An electron around a charged core in a spherical shell with a Robin wall: local-energy bounds

In effective atomic units, H = −½∇² + 1/r acts in the 3D continuum region 0.5 < r < 1, with ∂ψ/∂r = ψ at r = 0.5 and ψ = 0 at r = 1. Bound E, the lowest level with ℓ = 1, from both sides. Levels are counted within that sector.

Bounds, including intermediate ones, are rounded outwards (lower ones down, upper ones up). Gaps and shortfalls come from the printed numbers.

Since 1/r ≥ 1, and the lowest level without it is at least 11.79, E ≥ 12.79.

Put r = 0.5 + ½x and write the radial function as f(x)/r. On 0 < x < 1,
  Hf = [−(2 + 4x + 2x²)f″ + (6 + 2x)f]/(1 + 2x + x²).
The boundary conditions are f′(0) = (3/2)f(0) and f(1) = 0. If f > 0 inside, E lies between the extremes of the local energy e = Hf/f (Barta). For e to stay finite, f needs f″(1) = 0.

For f = a₀ + a₁x + a₂x² + a₃x³ that means 3a₀ − 2a₁ = 0, a₀ + a₁ + a₂ + a₃ = 0 and a₂ + 3a₃ = 0, so f = 4 + 6x − 15x² + 5x³ = (1 − x)(4 + 10x − 5x²). Then e = (84 + 188x + 50x² − 10x³)/(4 + 18x + 19x² − 5x⁴), which is least at x = 1 and greatest at x = 0, so 26/3 ≤ E ≤ 21.

Degree 4 allows:
  f = (1 − x)(6 + 15x + 3x² − 7x³) = 6 + 9x − 12x² − 10x³ + 7x⁴,
  f′ = 9 − 24x − 30x² + 28x³,
  f″ = −24 − 60x + 84x²,
  (1 + 2x + x²)·Hf = 84 + 282x + 66x² − 300x³ − 146x⁴ + 14x⁵,
  e = (84 + 366x + 432x² + 132x³ − 14x⁴)/(6 + 27x + 39x² + 14x³ − 11x⁴ − 7x⁵).
Expand both polynomials in x^j(1 − x)^(5 − j):
j | numerator | denominator | ratio
0 | 84 | 6 | 14.00
1 | 786 | 57 | 13.79
2 | 2736 | 207 | 13.22
3 | 4464 | 353 | 12.65
4 | 3430 | 272 | 12.61
5 | 1000 | 68 | 14.71
The denominators are positive, so f has no other zero and e is a weighted mean of the ratios. Rows 4 and 5 prove 12.61 ≤ E ≤ 14.71.

Degree 8 does better:
  f = (1 − x)(388 + 970x + 262x² − 416x³ − 212x⁴ + 99x⁵ + 33x⁶ − 13x⁷) = 388 + 582x − 708x² − 678x³ + 204x⁴ + 311x⁵ − 66x⁶ − 46x⁷ + 13x⁸,
  f′ = 582 − 1416x − 2034x² + 816x³ + 1555x⁴ − 396x⁵ − 322x⁶ + 104x⁷,
  f″ = −1416 − 4068x + 2448x² + 6220x³ − 1980x⁴ − 1932x⁵ + 728x⁶,
  (1 + 2x + x²)·Hf = 5160 + 18068x + 11124x² − 19580x³ − 25948x⁴ + 1618x⁵ + 10458x⁶ + 544x⁷ − 1470x⁸ + 26x⁹,
  e = (5160 + 23228x + 34352x² + 14772x³ − 11176x⁴ − 9558x⁵ + 900x⁶ + 1444x⁷ − 26x⁸)/(388 + 1746x + 2590x² + 1078x³ − 782x⁴ − 741x⁵ + 19x⁶ + 152x⁷ + 7x⁸ − 13x⁹).
Expand both polynomials in x^j(1 − x)^(9 − j):
j | numerator | denominator | ratio
0 | 5160 | 388 | 13.29897
1 | 69668 | 5238 | 13.30050
2 | 405936 | 30526 | 13.29804
3 | 1339060 | 100688 | 13.29910
4 | 2749776 | 206740 | 13.30065
5 | 3634582 | 273277 | 13.29999
6 | 3082876 | 231813 | 13.29898
7 | 1614152 | 121359 | 13.30064
8 | 472810 | 35552 | 13.29911
9 | 59096 | 4444 | 13.29793
Rows 9 and 4, rounded outwards, prove 13.29792 ≤ E ≤ 13.30065. Subdivision sharpens that to 13.29792 ≤ E ≤ 13.29979, with e least at x = 1.

The next level in the sector is Δ ≈ 40.4 higher. Polynomials fitted to flatten e about a numerical solution's energy, checked exactly, give:
degree | lower | upper | gap/Δ | seconds
5 | 13.00 | 13.57 | 0.014 | 0.01
7 | 13.2958 | 13.3032 | 1.8e-4 | 0.01
9 | 13.29947 | 13.29960 | 3.2e-6 | 0.01
11 | 13.2995367 | 13.2995392 | 6.2e-8 | 0.02

At E ≈ 13.2995 the eigenfunction's series begins 1 + 1.5x − 1.82x² − 1.75x³ + 0.513x⁴ + 0.850x⁵, and f/388 begins 1 + 1.5x − 1.82x² − 1.75x³ + 0.526x⁴ + 0.802x⁵. The printed f of degree 8 has ⟨r⟩ ≈ 0.6810, against 0.6810 for the eigenfunction (both uncertified). Its bounds are 4.6e-5 Δ apart, while its mean energy agrees with E to 1e-8 Δ. The comparison bound falls short of the best upper bound by 0.013 Δ (potential's minimum).

The sector's lowest level of H + gr² is concave in g, with slope ⟨r²⟩. Local-energy bounds put it above 13.7739 at g = 1, above 12.8240 at g = −1 and below 13.2996 at g = 0. The two chords give 0.4743 ≤ ⟨r²⟩ ≤ 0.4756.